The order of the low levels of He₃H₂⁶⁺ (line, R = 1.5 bohr)

Two electrons move in the continuum around fixed nuclei: He(1), He(2), H(1), He(3) and H(2) lie on a line in that order, with spacing R, where R = 1.5. In atomic units Ĥ = h₁ + h₂ + 1/r₁₂, with h = −∇²/2 − 2/r_He(1) − 2/r_He(2) − 1/r_H(1) − 2/r_He(3) − 1/r_H(2). Energies omit the nuclear repulsion, 3·2/1.5 + 4/1.5 + 1/3 + 2/3 + 4/3 + 2/4.5 + 4/4.5 + 2/6 ≈ 10.667. The point group is C∞v, of whose rotations about the z axis only multiples of 45° are used to sort the states. Levels are numbered 1¹Σ⁺, 2¹Σ⁺, … in each sector. How much of their order can be proved?

Bounds are rounded outwards (lower ones down, upper ones up). Gaps come from the printed numbers.

The states of h below −1.55 are counted by the eigenvalues above 1 of its Birman–Schwinger kernel. Expanding that in 1925 Sturmians, with a bound on the rest, shows that eigenvalue number 24 is at most 0.978, so there are only 23: 9×σ + 5×π + 2×δ. Gaussian orbitals |i⟩ approximate those, and 4×σ + 2×π more allow for correlation. Bounds on their residuals prove h ≥ Σ eᵢ|i⟩⟨i| − 1.55(1 − P), where P projects on all 31. These are the main ones used below, with their radius about the centre of charge, their mean inverse distance from each kind of centre (which shows where they sit) and their e:

orbital | √⟨r²⟩ | ⟨1/r_He(1)⟩ | ⟨1/r_He(2)⟩ | ⟨1/r_H(1)⟩ | ⟨1/r_He(3)⟩ | ⟨1/r_H(2)⟩ | e
1σ | 1.63 | 0.89 | 1.81 | 0.64 | 0.33 | 0.22 | −4.984
2σ | 1.94 | 0.29 | 0.39 | 0.77 | 1.86 | 0.61 | −4.491
3σ | 2.37 | 1.66 | 0.90 | 0.53 | 0.38 | 0.22 | −4.055
4σ | 1.76 | 0.51 | 0.79 | 1.16 | 0.74 | 0.44 | −3.319

Without repulsion a configuration has its bare energy, the sum of its e. A state with an electron outside P is only known to lie above −4.984 − 1.55 = −6.534, a ceiling on every bound from these orbitals. Bazley's projection restores part of the repulsion: by Cauchy–Schwarz, 1/r₁₂ is at least the operator that is (Q r₁₂ Q)⁻¹ on a set Q of configurations and 0 elsewhere, so that replacement lowers every level. Here Q holds all 961 products, and the true Ĥ in the same space gives upper bounds (32 s). Each gap is relative to the level's distance below the one-electron ion at −4.982.

level | leading configuration (uncertified) | its bare energy | lower | upper | gap
1¹Σ⁺ | 1σ 2σ 74% | −4.984 − 4.491 = −9.475 | −9.177 | −9.163 | 0.33%
1³Σ⁺ | 1σ 2σ 98% | −4.984 − 4.491 = −9.475 | −9.143 | −9.137 | 0.14%
2¹Σ⁺ | (1σ)² 70% | −4.984 − 4.984 = −9.968 | −8.985 | −8.917 | 1.7%
2³Σ⁺ | 1σ 3σ 95% | −4.984 − 4.055 = −9.039 | −8.478 | −8.459 | 0.55%
3¹Σ⁺ | 2σ 3σ 68% | −4.491 − 4.055 = −8.546 | −8.319 | −8.300 | 0.57%
3³Σ⁺ | 2σ 3σ 95% | −4.491 − 4.055 = −8.546 | −8.245 | −8.237 | 0.25%
4¹Σ⁺ | 1σ 3σ 74% | −4.984 − 4.055 = −9.039 | −8.177 | −8.106 | 2.3%
5¹Σ⁺ | (2σ)² 68% | −4.491 − 4.491 = −8.982 | −7.948 | −7.865 | 2.9%
4³Σ⁺ | 1σ 4σ 95% | −4.984 − 3.319 = −8.303 | −7.815 | −7.796 | 0.68%

The same calculation puts every other level at −7.710 or above, so exactly 5·1 + 4·3 = 17 states lie lower, counting each level's spin and spatial degeneracy. The proved order is 1¹Σ⁺ < 1³Σ⁺ < 2¹Σ⁺ < 2³Σ⁺ < 3¹Σ⁺ < 3³Σ⁺ < 4¹Σ⁺ < 5¹Σ⁺ < 4³Σ⁺. Repulsion puts 3³Σ⁺ below 4¹Σ⁺, although 2σ 3σ starts 0.493 above 1σ 3σ.

Separate Temple–Lehmann bounds with correlated Gaussians narrow 1¹Σ⁺ to [−9.16891, −9.16479] and 1³Σ⁺ to [−9.138429, −9.137964].

Where one configuration makes up at least half of both a triplet and a singlet of the same symmetry, the best of these enclosures test Hund's rule. The means are those of the pure configuration in each spin:

configuration | levels | ⟨r₁₂⟩ | ⟨1/r₁₂⟩ | singlet − triplet | lower level
1σ 2σ | 1³Σ⁺, 1¹Σ⁺ | 3.17, 3.02 | 0.347, 0.403 | [−0.030946, −0.026361] | singlet
1σ 3σ | 2³Σ⁺, 4¹Σ⁺ | 1.93, 1.43 | 0.601, 1.02 | [0.282, 0.372] | triplet
2σ 3σ | 3³Σ⁺, 3¹Σ⁺ | 3.82, 3.47 | 0.307, 0.437 | [−0.082, −0.055] | singlet